Two-dimensional H, 0.2 bohr off the centre of a cavity of radius 1: a lower bound from the local energy, built term by term

An electron moves in the xz plane at distance a from a nucleus A of charge 1, fixed on the z axis at z = −0.1. Its distance from the point B on that axis at z = 0.1 is b, and a hard wall confines it to b ≤ 1. E is the ground-state energy. In atomic units
  H = −∇²/2 + V, with V = −1/a.
A large variational calculation gives E ≈ −1.24597 (computed). The task is to prove a lower bound without a basis set.

The configurations are |a − b| ≤ 0.2 ≤ a + b with b ≤ 1. Let c = (a² + b² − 0.04)/(2ab), the cosine of the angle between the directions to A and B. The lowest state is unique and has no nodes, so it is a function of a and b. With Δ = ∇²,
  |∇a|² = 1, |∇b|² = 1, ∇a·∇b = c, Δa = 1/a, Δb = 1/b.

The local energy of φ = exp(−S) is
  W = Hφ/φ = V + ΔS/2 − |∇S|²/2.
For any state ψ of this form, integration by parts gives ⟨ψ|H − W|ψ⟩ = ∫|∇ψ − ψ∇φ/φ|²/2 ≥ 0, so E ≥ inf W (Barta's inequality). Here S must be finite inside the region. It may have cusps, but no kink across a line, which would add a delta function to W. W is concave in the coefficients of S, so optimizing them is a convex problem with one constraint for each configuration, and only a few constraints are active. Adding a multiple of f to S changes W at the rate Δf/2 − ∇S·∇f. It can raise the best bound by at most its coefficient times the sum of these rates, weighted by the active constraints' Lagrange multipliers. Limits are for ε → 0⁺. Where W diverges, the constraint is that its leading coefficient is not negative, and the rates are those of that coefficient. The rates use the printed coefficients. Multipliers and optimized values are only computed. The multipliers add up to 1, apart from those where W diverges, and negligible ones are left out. “Proved” means that W ≥ the bound, with its denominators cleared, was verified rigorously for all configurations by Bernstein subdivision. Proved bounds are rounded down, and the gaps and their percentages come from the bounds and E as printed.

Start with S = αa + β ln(1 − b²), for which
  W = (α − 2)/(2a) − α²/2 − 2β/(1 − b²) + 2αβbc/(1 − b²) − 2(β² + β)b²/(1 − b²)².
With β = −0.3 and α = 2, E ≥ −1.83 is proved, which leaves a gap of 0.58 to the computed E.
At the optimum, the active constraints are:
  (1) a = 0.78, b = 0.58 (on the axis, on the side of B): multiplier 0.998
  (2) a = 0.4, b = 0.6 (on the axis, on the side of A): multiplier 0.002
  (3) a = ε, b = 0.2 + ε (at A): εW → α/2 − 1, multiplier 3.9
Constraint (1) lies on a = 0.2 + b, where
  W = 5(α − 2)/(2(1 + 5b)) − 2β/(1 − b²) − 2βb²/(1 − b²)² − (α − 2βb/(1 − b²))²/2.

Each new term comes from a scan of simple ones, with constants sized from the variational wave function. Every candidate in turn is added, with all the coefficients roughly optimized, and one is picked by how much of the gap it closes, with a penalty for a long Δf. The other candidates shown are sampled afterwards, favouring those that gain, but leaving out any that beat it or nearly tie. Pairs of the candidates shown are tried too, though some may be skipped. A pair is kept only if it looks clearly better than those tried that include the term picked and have no tiny coefficient. The search also tries dropping a term that it added earlier, or changing any constant in it. These tries are reported only when they are adopted.

Round 1. About 40 candidates are tried for a term γf, including these:
  f = b⁴/(1 + a), Δf = 16b²/(1 + a) − b⁴/(a(1 + a)²) − 8b³c/(1 + a)² + 2b⁴/(1 + a)³.
  f = ln(0.5 + b²), Δf = 8/(1 + 2b²)².
  f = b⁴, Δf = 16b².
One more from the sample is left out, because its weighted sum of rates is unreliable.
With all the coefficients optimized again:
  f | rates at (1), (2), (3) | weighted sum | best γ | bound
  b⁴/(1 + a) | 0.25, 0.17, −0.0008 | 0.25 | 0.28 | −1.79
  ln(0.5 + b²) | −2.1, −2.2, 0 | −2.1 | −0.22 | −1.46
  b⁴ | 0.72, 0.67, 0 | 0.72 | 0.28 | −1.67
Keep ln(0.5 + b²), so that S = αa + β ln(1 − b²) + γ ln(0.5 + b²).
With γ = −0.22, β = −0.74 and α = 2, E ≥ −1.47 is proved, which leaves a gap of 0.22.
At the optimum, the active constraints are:
  (1) a = 0.325, b = 0.125 (on the axis, on the side of B): multiplier 0.6
  (2) a = 0.89, b = 0.69 (on the axis, on the side of B): multiplier 0.39
  (3) a = 0.5, b = 0.7 (on the axis, on the side of A): multiplier 0.01
  (4) a = ε, b = 0.2 + ε (at A): εW → α/2 − 1, multiplier 3.1
Constraint (3) lies on a = b − 0.2, where
  W = −2β/(1 − b²) − 2βb²/(1 − b²)² + 2γ/(0.5 + b²) − 2γb²/(0.5 + b²)² + 5(α − 2)/(2(5b − 1)) − (α − 2βb/(1 − b²) + 2γb/(0.5 + b²))²/2.

Round 2. About 40 candidates are tried for a term δf, including these:
  f = ln(0.2 + b²), Δf = 20/(1 + 5b²)².
  f = ln(0.05 + b²), Δf = 80/(1 + 20b²)².
  f = ln(4 − b²), Δf = −16/(b² − 4)².
  f = a(a² − b²), Δf = 5a − b²/a − 4bc.
  f = a², Δf = 4.
  f = ln(4 + a² − b²), Δf = −4/(25(4 + a² − b²)²).
With all the coefficients optimized again:
  f | rates at (1), (2), (3), (4) | weighted sum | best δ | bound
  ln(0.2 + b²) | 6.2, −6.6, −6.7, 0 | 1.1 | 0.067 | −1.428
  ln(0.05 + b²) | 15, −9.2, −9.3, 0 | 5.3 | 0.0046 | −1.452
  ln(4 − b²) | −0.37, 0.78, 0.83, 0 | 0.091 | 1.4 | −1.366
  a(a² − b²) | 0.081, −1.9, 1.0, −0.02 | −0.74 | no gain (meaning under about 1% of what is left to gain)
  a² | 0.65, −4.5, −1.7, 0 | −1.4 | −0.044 | −1.456
  ln(4 + a² − b²) | −0.21, −0.34, 0.39, 0 | −0.25 | no gain
Keep ln(4 − b²), so that S = αa + β ln(1 − b²) + γ ln(0.5 + b²) + δ ln(4 − b²).
With δ = 1.4, γ = −0.13, β = −1 and α = 2, E ≥ −1.367 is proved, which leaves a gap of 0.12.
At the optimum, the active constraints are:
  (1) a = 0.444, b = 0.244 (on the axis, on the side of B): multiplier 0.7796
  (2) a = 0.88, b = 0.68 (on the axis, on the side of B): multiplier 0.22
  (3) a = 0.5, b = 0.7 (on the axis, on the side of A): multiplier 0.0004
  (4) a = ε, b = 0.2 + ε (at A): εW → α/2 − 1, multiplier 3.2
  (5) a = 0.8, b = 1 − ε (at the wall, on the axis, on the side of A): ε²W → −β²/2 − β/2, multiplier 0.49

Round 3. About 35 candidates are tried for a term ηf, including these:
  f = ab⁴, Δf = 16ab² + b⁴/a + 8b³c.
  f = ln(0.05 + b²).
  f = (a² − b²)², Δf = 8/25.
  f = ln(4 + a² − b²).
  f = b²/(0.3 + a)², Δf = 4/(0.3 + a)² − 2b²/(a(0.3 + a)³) − 8bc/(0.3 + a)³ + 6b²/(0.3 + a)⁴.
  f = b⁶, Δf = 36b⁴.
  f = ln(0.3 + a), Δf = 1/(a(0.3 + a)) − 1/(0.3 + a)².
With all the coefficients optimized again:
  f | rates at (1), (2), (3), (4), (5) | weighted sum | best η | bound
  ab⁴ | 0.21, −0.39, −0.13, 0.0008, 0 | 0.080 | no gain
  ln(0.05 + b²) | −1.6, −9.7, −10, 0, 0 | −3.4 | −0.0025 | −1.361
  (a² − b²)² | −0.086, −0.79, −0.61, 0, 0 | −0.24 | −0.27 | −1.338
  ln(4 + a² − b²) | −0.22, −0.36, 0.42, 0, 0 | −0.25 | no gain
  b²/(0.3 + a)² | 0.18, −1.4, −1.8, −1.5, 0 | −5.0 | −0.0093 | −1.330
  b⁶ | 0.052, 0.53, 0.29, 0, 0 | 0.16 | 0.015 | −1.365
  ln(0.3 + a) | −2.4, −3.1, −4.5, 1.7, 0 | 2.9 | no gain
Keep b²/(0.3 + a)², so that S = αa + β ln(1 − b²) + γ ln(0.5 + b²) + δ ln(4 − b²) + ηb²/(0.3 + a)².
With η = −0.009, δ = 1.4, γ = −0.12, β = −1 and α = 1.977, E ≥ −1.331 is proved, which leaves a gap of 0.085.
At the optimum, the active constraints are:
  (1) a = 0.427, b = 0.227 (on the axis, on the side of B): multiplier 0.62
  (2) a = 0.44, b = 0.64 (on the axis, on the side of A): multiplier 0.32
  (3) a = 0.0185, b = 0.1815 (between A and B): multiplier 0.06
  (4) a = 0.8, b = 1 − ε (at the wall, on the axis, on the side of A): ε²W → −β²/2 − β/2, multiplier 0.61

Round 4. About 30 candidates are tried for a term ζf, including these:
  f = b⁶.
  f = a(a² − b²).
  f = (a² − b²)².
  f = ln(0.1 + a), Δf = 1/(a(0.1 + a)) − 1/(0.1 + a)².
With all the coefficients optimized again:
  f | rates at (1), (2), (3), (4) | weighted sum | best ζ | bound
  b⁶ | 0.040, 0.78, 0.022, 0 | 0.28 | 0.023 | −1.325
  a(a² − b²) | −0.11, 0.72, −0.43, 0 | 0.14 | no gain
  (a² − b²)² | −0.069, −0.44, 0.21, 0 | −0.17 | −0.26 | −1.293
  ln(0.1 + a) | −3.7, −6.0, 180, 0 | 6.6 | 0.0019 | −1.325
Keep (a² − b²)², so that S = αa + β ln(1 − b²) + γ ln(0.5 + b²) + δ ln(4 − b²) + ηb²/(0.3 + a)² + ζ(a² − b²)².
With ζ = −0.26, η = −0.01, δ = 1.32, γ = −0.117, β = −0.999 and α = 1.979, E ≥ −1.295 is proved, which leaves a gap of 0.049.

In all, S = 1.979a − 0.999 ln(1 − b²) − 0.117 ln(0.5 + b²) + 1.32 ln(4 − b²) − 0.01b²/(0.3 + a)² − 0.26(a² − b²)²
gives E ≥ −1.295. The gap is 8.4% of the first one. Optimized, all the terms give −1.293, and leaving out one that was added earlier would give:
  without ln(0.5 + b²): −1.372
  without ln(4 − b²): −1.401
  without b²/(0.3 + a)²: −1.338